A sum of squares for a Heisenberg magnet on a triangular prism

Site i has spin sᵢ and spin vector Sᵢ (ħ = 1). Enclose the lowest eigenvalue E₀ of
  (a) H = S₁·S₂ + S₁·S₃ + 4S₁·S₄ + S₂·S₃ + 4S₂·S₅ + 4S₃·S₆ + S₄·S₅ + S₄·S₆ + S₅·S₆, with all spins 1/2
  (b) H = S₁·S₂ + S₁·S₃ + S₁·S₄ + S₂·S₃ + S₂·S₅ + S₃·S₆ + S₄·S₅ + S₄·S₆ + S₅·S₆, with all spins 1/2

Bounds are rounded outwards (lower ones down, upper ones up). Percentages come from the rounded numbers as printed.

(a) The aim is to write the energy as a constant plus squares A†A, whose means cannot be negative. Write [i j] for 4Sᵢ·Sⱼ. For spins ½, [i j]² = 3 − 2[i j] and [i j][j k] + [j k][i j] = 2[i k]. H is unchanged by the site permutations (1 5 3 4 2 6) and (1 2)(4 5). Average the ground state over the group that these generate, and write ≃ between operators that then have equal means. Let K = 4H ≃ 6[1 2] + 12[1 4], and take
  A₁ = 21 + 8[1 4] − [3 4] + 2[4 5] + [4 6]
    A₁² = 651 + 208[1 4] − 44[3 4] + 76[4 5] + 40[4 6] − 16[1 3] + 32[1 5] + 16[1 6] − 4[3 5] − 2[3 6] + 4[5 6] ≃ 651 + 206[1 4] + 104[1 2]
Let W = A₁², and compare it with the energy term by term:
operator | coefficient in W | in 18K
[1 2] | 104 | 108
[1 4] | 206 | 216
1 | 651 | 0
So 18K ≃ W − 651 + 4[1 2] + 10[1 4]. As ⟨W⟩ ≥ 0 and each bracket is −3 or 1, 4E₀ ≥ (−651 − 12 − 30)/18 = −77/2 = −38.5.

For an upper bound, take a + 5b, where a = (1,2)(3,6)(4,5), b = (1,4)(2,5)(3,6) are products of singlets (↑↓ − ↓↑)/√2. Between two of them, Sᵢ·Sⱼ is −3/4 or 3/4 times the overlap if their bonds link i to j in an odd or even number of steps, and otherwise 0. So
  ⟨a|H|a⟩ = (3/4)(−1 − 4 − 1) = −9/2
  ⟨a|b⟩ = 1/2, ⟨a|H|b⟩ = (3/8)(−1 − 4 − 4 − 4 − 1) = −21/4
  ⟨b|H|b⟩ = (3/4)(−4 − 4 − 4) = −9
and ⟨H⟩ = [−9/2 + 10·(−21/4) + 25·(−9)]/[1 + 10·(1/2) + 25] = −282/31 ≤ −9.0967.

Hence −9.625 ≤ E₀ ≤ −9.0967, a gap of 5.8% of the trial energy's depth below the spectrum's mean (at 0). Numerically (uncertified) E₀ ≈ −9.2720, so the lower bound has 67% of the slack.

(b) Average as before. Let K = 4H ≃ 6[1 2] + 3[1 4], and take
  A₁ = 9 + [1 2] + 2[1 3] + 2[3 6] + 2[5 6]
    A₁² = 120 + 16[1 2] + 28[1 3] + 28[3 6] + 28[5 6] + 4[2 3] + 4[1 2][3 6] + 4[1 2][5 6] + 8[1 6] + 8[1 3][5 6] + 8[3 5] ≃ 120 + 76[1 2] + 28[1 4] + 4[1 4][2 3] + 12[1 2][4 6] + 16[1 5]
  A₂ = 3 − 2[1 2] + 6[1 6] + 6[2 6] + 2[3 6] + 3[4 6] + 3[5 6]
    A₂² = 303 + 52[1 2] − 60[1 6] − 60[2 6] + 4[3 6] − 8[1 2][3 6] − 12[1 2][4 6] − 12[1 2][5 6] + 24[1 3] + 36[1 4] + 36[1 5] + 24[2 3] + 36[2 4] + 36[2 5] + 12[3 4] + 12[3 5] + 18[4 5] ≃ 303 + 118[1 2] − 24[1 5] + 76[1 4] − 8[1 4][2 3] − 24[1 2][4 6]
Let W = 2A₁² + A₂²:
operator | in W | in 45K
[1 2] | 2·76 + 118 = 270 | 270
[1 4] | 2·28 + 76 = 132 | 135
[1 4][2 3] | 2·4 − 8 = 0 | 0
[1 2][4 6] | 2·12 − 24 = 0 | 0
[1 5] | 2·16 − 24 = 8 | 0
1 | 2·120 + 303 = 543 | 0
So 45K ≃ W − 543 + 3[1 4] − 8[1 5]. Thus 4E₀ ≥ (−543 − 9 − 8)/45 = −112/9 ≥ −12.4445.

For an upper bound, take 3a + 4b + 3c + 3d, where a = (1,2)(3,6)(4,5), b = (1,4)(2,5)(3,6), c = (1,3)(2,5)(4,6), d = (1,4)(2,3)(5,6). So
  ⟨a|H|a⟩ = (3/4)(−1 − 1 − 1) = −9/4
  ⟨a|b⟩ = 1/2, ⟨a|H|b⟩ = (3/8)(−1 − 1 − 1 − 1 − 1) = −15/8
  ⟨a|c⟩ = 1/4, ⟨a|H|c⟩ = (3/16)(−1 − 1 − 1 + 1 − 1 − 1 − 1 − 1 + 1) = −15/16
  ⟨a|d⟩ = 1/4, ⟨a|H|d⟩ = (3/16)(−1 + 1 − 1 − 1 − 1 − 1 − 1 + 1 − 1) = −15/16
  ⟨b|H|b⟩ = (3/4)(−1 − 1 − 1) = −9/4
  ⟨b|c⟩ = 1/2, ⟨b|H|c⟩ = (3/8)(−1 − 1 − 1 − 1 − 1) = −15/8
  ⟨b|d⟩ = 1/2, ⟨b|H|d⟩ = (3/8)(−1 − 1 − 1 − 1 − 1) = −15/8
  ⟨c|H|c⟩ = (3/4)(−1 − 1 − 1) = −9/4
  ⟨c|d⟩ = 1/4, ⟨c|H|d⟩ = (3/16)(1 − 1 − 1 − 1 − 1 − 1 + 1 − 1 − 1) = −15/16
  ⟨d|H|d⟩ = (3/4)(−1 − 1 − 1) = −9/4
and ⟨H⟩ = [9·(−9/4) + 24·(−15/8) + 18·(−15/16) + 18·(−15/16) + 16·(−9/4) + 24·(−15/8) + 24·(−15/8) + 9·(−9/4) + 18·(−15/16) + 9·(−9/4)]/[9 + 24·(1/2) + 18·(1/4) + 18·(1/4) + 16 + 24·(1/2) + 24·(1/2) + 9 + 18·(1/4) + 9] = −2259/740 ≤ −3.0527.

Hence −3.1112 ≤ E₀ ≤ −3.0527, a gap of 1.9% of the trial energy's depth below the spectrum's mean (at 0). Numerically E₀ ≈ −3.0528, so the lower bound has over 99% of the slack.